Exactly solvable pieces for the mixed-spin (1, 1/2) Heisenberg model on the spinel lattice, J = (1, 1/4)

Spins 1 (A sites) and 1/2 (B sites) sit on the infinite spinel lattice (a pyrochlore lattice coupled to a diamond lattice's sites). Its 3D cell has six sites (A1 to A4, B1, B2), and A2(0,0,1) is A2 shifted by (0,0,1) cells. Each cell's 36 bonds form two symmetry classes:
class 1, J₁ = 1: A1–A2, A1–A2(0,0,1), A1–A3, A1–A3(−1,0,0), A1–A4, A1–A4(0,−1,0), A2–A3, A2–A3(−1,0,−1), A2–A4, A2–A4(0,−1,−1), A3–A4, A3–A4(1,−1,0) (between octahedral sites, making a connected net)
class 2, J₂ = 1/4: A1–B1(−1,0,0), A1–B1(0,−1,0), A1–B1(0,0,1), A1–B2, A1–B2(−1,1,0), A1–B2(−1,0,−1), A2–B1, A2–B1(−1,0,0), A2–B1(0,−1,0), A2–B2(0,0,−1), A2–B2(−1,0,−1), A2–B2(−1,1,−1), A3–B1, A3–B1(0,−1,0), A3–B1(0,0,1), A3–B2, A3–B2(0,1,0), A3–B2(0,0,−1), A4–B1, A4–B1(−1,0,0), A4–B1(0,0,1), A4–B2(0,1,0), A4–B2(−1,1,0), A4–B2(−1,1,−1) (between octahedral and tetrahedral sites, making a connected net)
H = Σ J Sᵢ·Sⱼ counts each bond once, with ħ = 1. Bound the ground-state energy per site, e.

Decimal bounds are rounded outwards (lower ones down, upper ones up). Gaps and percentages come from the printed numbers.

Let cₖ be the mean of ⟨S·S⟩ over class k. The classes have 2 and 4 bonds per site, so e = 2c₁ + c₂. An operator inequality on a small piece, averaged over its symmetry copies, constrains c₁ and c₂ in any state. Minimizing e under such constraints gives a lower bound. A piece's sites are numbered as listed, and a sum of spins shares its letter with its quantum number.

Single bonds allow −2 ≤ c₁ ≤ 1 for spins 1 and 1 and −1 ≤ c₂ ≤ 1/2 for spins 1/2 and 1, so e ≥ −5, with the optimum c = (−2, −1).

Stars.
(a) On the six-arm star {A1, A2, A3, A4, A2(0,0,1), A3(−1,0,0), A4(0,−1,0)}, K = S₂+…+S₇ and T = S₁+K give S₁·K = (1/2)T(T+1) − (1/2)K(K+1) − 1, with minimum −7 at (K, T) = (6, 5) (next −6 at (5, 4), then −5 at (4, 3)). Its six bonds of class 1 give 6c₁ ≥ −7, which the last optimum's −12 violates.
(b) On the twelve-arm star {A1, B2, B1(−1,0,0), B1(0,−1,0), B1(0,0,1), B2(−1,1,0), B2(−1,0,−1), A2, A3, A4, A2(0,0,1), A3(−1,0,0), A4(0,−1,0)}, K = S₂+…+S₁₃ and T = S₁+K give S₁·K = (1/2)T(T+1) − (1/2)K(K+1) − 1, with minimum −10 at (K, T) = (9, 8) (next −9 at (8, 7), then −8 at (7, 6)). Its six class-1 and six class-2 bonds give 6c₁ + 6c₂ ≥ −10, which the last optimum's −18 violates.
By (a) and (b), e = (1/6)(6c₁) + (1/6)(6c₁ + 6c₂) ≥ −7/6 − 5/3 = −17/6, now at c = (−7/6, −1/2).

Simplices.
(c) On the tetrahedron {A1, A2, A3, A4}, T = S₁+S₂+S₃+S₄ gives S₁·S₂ + S₁·S₃ + S₁·S₄ + S₂·S₃ + S₂·S₄ + S₃·S₄ = (1/2)T(T+1) − 4, with minimum −4 at T = 0 (next −3 at 1, then −1 at 2). Its six bonds of class 1 give 6c₁ ≥ −4, which the last optimum's −7 violates.
(d) On the tetrahedron {B1(−1,0,0), A1, A2, A4}, T = S₁+S₂+S₃+S₄ gives S₁·S₂ + S₁·S₃ + S₁·S₄ + S₂·S₃ + S₂·S₄ + S₃·S₄ = (1/2)T(T+1) − 27/8, with minimum −3 at T = 1/2 (next −3/2 at 3/2, then 1 at 5/2). Its bonds 2–3, 2–4, 3–4 (class 1) and 1–2, 1–3, 1–4 (class 2) give 3c₁ + 3c₂ ≥ −3, which the last optimum's −5 violates.
By (c) and (d), e = (1/6)(6c₁) + (1/3)(3c₁ + 3c₂) ≥ −2/3 − 1 = −5/3, now at c = (−2/3, −1/3).

Complete multipartite pieces.
(e) On the triangular bipyramid {A1, A2, A4, B1(−1,0,0), A3}, K = S₄+S₅ and T = S₁+S₂+S₃+K give S₁·S₂ + S₁·S₃ + S₁·K + S₂·S₃ + S₂·K + S₃·K = (1/2)T(T+1) − (1/2)K(K+1) − 3, with minimum −9/2 at (K, T) = (3/2, 1/2) (next −3 at (1/2, 1/2) and (3/2, 3/2), then −3/2 at (1/2, 3/2)). Its bonds 1–2, 1–3, 1–5, 2–3, 2–5, 3–5 (class 1) and 1–4, 2–4, 3–4 (class 2) give 6c₁ + 3c₂ ≥ −9/2, which the last optimum's −5 violates.
By (e), e = (1/3)(6c₁ + 3c₂) ≥ −3/2, now at c = (−1/2, −1/2).

Pieces with weighted inner bonds.
(f) On the tetrahedron {B1, A2, A3, A4}, K = S₂+S₃+S₄ and T = S₁+K give 4S₁·K + S₂·S₃ + S₂·S₄ + S₃·S₄ = 2T(T+1) − (3/2)K(K+1) − 9/2, with minimum −6 at (K, T) = (1, 1/2) and (2, 3/2) (next −5 at (3, 5/2), then −3 at (0, 1/2)). Its bonds 2–3, 2–4, 3–4 (class 1) and 1–2, 1–3, 1–4 (class 2), counted with their weights, give 3c₁ + 12c₂ ≥ −6, which the last optimum's −15/2 violates.
(g) On the 7-site piece {A1, A2, A3, A4, A2(0,0,1), A3(−1,0,0), A4(0,−1,0)}, K = S₂+S₃+S₄, L = S₅+S₆+S₇, M = K+L and T = S₁+M give 2S₁·M + S₅·S₆ + S₅·S₇ + S₆·S₇ + S₂·S₃ + S₂·S₄ + S₃·S₄ = T(T+1) − M(M+1) + (1/2)L(L+1) + (1/2)K(K+1) − 8, with minimum −10 at (K, L, M, T) = (1, 1, 2, 1), (1, 2, 3, 2) and (2, 2, 4, 3) (next −9), up to swapping like groups of sites. Its twelve bonds of class 1, counted with their weights, give 18c₁ ≥ −10, which the last optimum's −9 satisfies.
By (f) and (g), e = (1/12)(3c₁ + 12c₂) + (7/72)(18c₁) ≥ −1/2 − 35/36 = −53/36, now at c = (−5/9, −13/36).

Trial states give upper bounds.
Point the spins in a plane, with A1 at 0°, A2 at 70°, A3 at 180°, A4 at 250°, B1 at 305°, B2 at 55°, and turn them by 110°, 0° and 110° per cell along the three axes. Then c₁ = (1/3)cos 70° + (1/3)cos 110° + (1/3)cos 180° and c₂ = (1/6)cos 55° + (1/4)cos 125° + (1/12)cos 165°, so e ≤ −0.7949.
Put A3 and A4 down and A1, A2, B1 and B2 up in every cell. Then 8 of 12 and 12 of 24 bonds are antiparallel, so c = (−1/3, 0) and e ≤ −2/3 < −0.6666.
On each antiparallel bond of class 1, with i up and j down, now apply exp(−2iθ SˣᵢSʸⱼ), and write s = sin θ, u = cos θ. These gates commute, and a partner of spin S shortens a site's mean spin by u^(2S). Summing 2S over a site's partners gives m = 8 (A1, A2, A3, A4) and 0 (B1, B2). With g = uᵐ⁻¹, a gated bond's ⟨S·S⟩ is multiplied by gᵢgⱼ + s(gᵢ + gⱼ), and any other's by u^(2S) for each partner that its ends don't share:
  c₁ = (1/3)u⁸ − (2/3)u¹⁴ − (4/3)su⁷
  c₂ = 0
At s = 0.18, c ≈ (−0.45108, 0) and e ≤ −0.9021.
Or isolate the 5-site piece {B1(−1,0,0), A1, A3(−1,0,0), A2, A4}, repeated in every cell, and leave the other spin unpolarized. Rotation-averaged ground states make all other bonds vanish. On {B1(−1,0,0), A1, A3(−1,0,0), A2, A4}, K = S₄+S₅, L = S₃+K, M = S₂+L and T = S₁+M give (1/4)S₁·M + S₂·L + S₄·S₅ = (1/8)T(T+1) + (3/8)M(M+1) − (1/2)L(L+1) + (1/2)K(K+1) − 99/32, with minimum −17/4 at (K, L, M, T) = (1, 2, 1, 1/2). So e ≤ (−17/4)/6 = −17/24 < −0.7083.

Each row keeps the pieces above it, except in the last column. Gaps run from the exact fractions above to the −0.9021 of the gated state, relative to its magnitude.
pieces added | inequalities kept for these pieces (the strongest for each left side) | e ≥ | gap | e ≥ from these and single bonds
single bonds | 4 | −5.0000 | 454% | −5.0000
stars | 7 | −2.8334 | 214% | −2.8334
simplices | 3 | −1.6667 | 85% | −1.6667
complete multipartite pieces | 10 | −1.5000 | 66% | −1.5000
pieces with weighted inner bonds | 157 | −1.4723 | 63% | −1.4723
Of the inequalities kept in all rows together, 170 aren't printed above, as no bound in the table needs them.

So −1.4723 ≤ e ≤ −0.9021. The gated state leaves slack 4.6468 in (f) and 1.8806 in (g). Multiplied by 1/12 and 7/72, that is 68% and 32% of the gap of 0.5702. With e ≤ −0.9021, the inequalities above force −0.556 ≤ c₁ ≤ −0.229; −0.443 ≤ c₂ ≤ 0.210.